Diamagnetism and the Landau bound combined

(a) A particle in the plane has H = Π² + V, where Π = p − A and ħ = 2m = 1. The field curl A is B = 4r², and V = r⁴ + r²/2. Enclose its lowest energy E₀ over all angular momenta.
(b) As in (a), with V = r⁴ + r².

Bounds are rounded outwards (lower ones down, upper ones up). Gaps and percentages come from the rounded numbers as printed.

(a) As [Π₁, Π₂] = iB, Π² − B is a square. By the diamagnetic inequality also Π² ≥ div W − W² for any radial field W, with div W = W′ + W/r. Mixing them in shares θ and 1 − θ gives H ≥ U = V + θB + (1 − θ)(div W − W²).

θ = 1 has U = r⁴ + 9r²/2, and so E₀ ≥ 0.

θ = 0 with W = r²/4 + 5r/4 has
  U = r⁴ + r²/2 + (−r⁴/16 − 5r³/8 − 25r²/16 + 3r/4 + 5/2) = 15r⁴/16 − 5r³/8 − 17r²/16 + 3r/4 + 5/2
  U − 61/25 = 15r⁴/16 − 5r³/8 − 17r²/16 + 3r/4 + 3/50 = (r − 9/10)²(15r²/16 + 17r/16 + 2/27) + 143r²/8640 + 109r/4800 ≥ 0
so E₀ ≥ 61/25 = 2.44.

θ = 1/4 with W = r²/5 + 9r/5 has
  U = r⁴ + r²/2 + (1/4)·4r² + (3/4)(−r⁴/25 − 18r³/25 − 81r²/25 + 3r/5 + 18/5) = 97r⁴/100 − 27r³/50 − 93r²/100 + 9r/20 + 27/10
  U − 103/40 = (r − 5/6)²(97r²/100 + 323r/300 + 9/50) + 13r²/1200 + r/432 ≥ 0
so E₀ ≥ 103/40 = 2.575.

Upper bound. Take A azimuthal, of size r³. Radial states see the potential r⁶ + r⁴ + r²/2. Take ψ = (1 + r²)φ with φ = e^(−5r²/3), so that ψ′/φ = −10r³/3 − 4r/3. Averaging over the normalized φ², ⟨rⁿ⁺²⟩/⟨rⁿ⟩ = 3(n + 2)/20, so ⟨r²⟩ = 3/10, ⟨r⁴⟩ = 9/50, ⟨r⁶⟩ = 81/500, ⟨r⁸⟩ = 243/1250 and ⟨r¹⁰⟩ = 729/2500. Then
  norm = ⟨r⁴ + 2r² + 1⟩ = 9/50 + 3/5 + 1 = 89/50
  kinetic = ⟨100r⁶/9 + 80r⁴/9 + 16r²/9⟩ = 9/5 + 8/5 + 8/15 = 59/15
  potential = ⟨r¹⁰ + 3r⁸ + 7r⁶/2 + 2r⁴ + r²/2⟩ = 729/2500 + 729/1250 + 567/1000 + 9/25 + 3/20 = 9759/5000
and E₀ ≤ (59/15 + 9759/5000)/(89/50) = 88277/26700 < 3.307.

So 2.575 ≤ E₀ ≤ 3.307, a gap of 27% of ⟨Π²⟩ (2.69). Numerically (uncertified) E₀ ≈ 3.2898. On the same scale the lower bounds 0.000, 2.440 and 2.575 miss it by 122%, 32% and 27%, and the upper by 0.64%.

(b) θ = 1 has U = r⁴ + 5r², and so E₀ ≥ 0.

θ = 0 with W = 3r²/10 + 7r/5 has
  U = r⁴ + r² + (−9r⁴/100 − 21r³/25 − 49r²/25 + 9r/10 + 14/5) = 91r⁴/100 − 21r³/25 − 24r²/25 + 9r/10 + 14/5
  U − 14/5 = 91r⁴/100 − 21r³/25 − 24r²/25 + 9r/10 = r(r − 1)²(91r/100 + 311/400) + (81/400)r(r − 7/9)² ≥ 0
so E₀ ≥ 14/5 = 2.8.

θ = 1/4 with W = 3r²/8 + 15r/8 has
  U = r⁴ + r² + (1/4)·4r² + (3/4)(−9r⁴/64 − 45r³/32 − 225r²/64 + 9r/8 + 15/4) = 229r⁴/256 − 135r³/128 − 163r²/256 + 27r/32 + 45/16
  U − 45/16 = r(r − 1)²(229r/256 + 137/192) + (1/48)r(r − 5/2)² ≥ 0
so E₀ ≥ 45/16 > 2.812.

Upper bound. Take A azimuthal, of size r³. Radial states see the potential r⁶ + r⁴ + r². Take ψ = (1 + r²)φ with φ = e^(−5r²/3), so that ψ′/φ = −10r³/3 − 4r/3. Averaging over the normalized φ², ⟨rⁿ⁺²⟩/⟨rⁿ⟩ = 3(n + 2)/20, so ⟨r²⟩ = 3/10, ⟨r⁴⟩ = 9/50, ⟨r⁶⟩ = 81/500, ⟨r⁸⟩ = 243/1250 and ⟨r¹⁰⟩ = 729/2500. Then
  norm = ⟨r⁴ + 2r² + 1⟩ = 9/50 + 3/5 + 1 = 89/50
  kinetic = ⟨100r⁶/9 + 80r⁴/9 + 16r²/9⟩ = 9/5 + 8/5 + 8/15 = 59/15
  potential = ⟨r¹⁰ + 3r⁸ + 4r⁶ + 3r⁴ + r²⟩ = 729/2500 + 729/1250 + 81/125 + 27/50 + 3/10 = 5907/2500
and E₀ ≤ (59/15 + 5907/2500)/(89/50) = 47221/13350 < 3.538.

So 2.812 ≤ E₀ ≤ 3.538, a gap of 27% of ⟨Π²⟩ (2.72). Numerically (uncertified) E₀ ≈ 3.5139. On the same scale the lower bounds 0.000, 2.800 and 2.812 miss it by 129%, 26% and 26%, and the upper by 0.89%.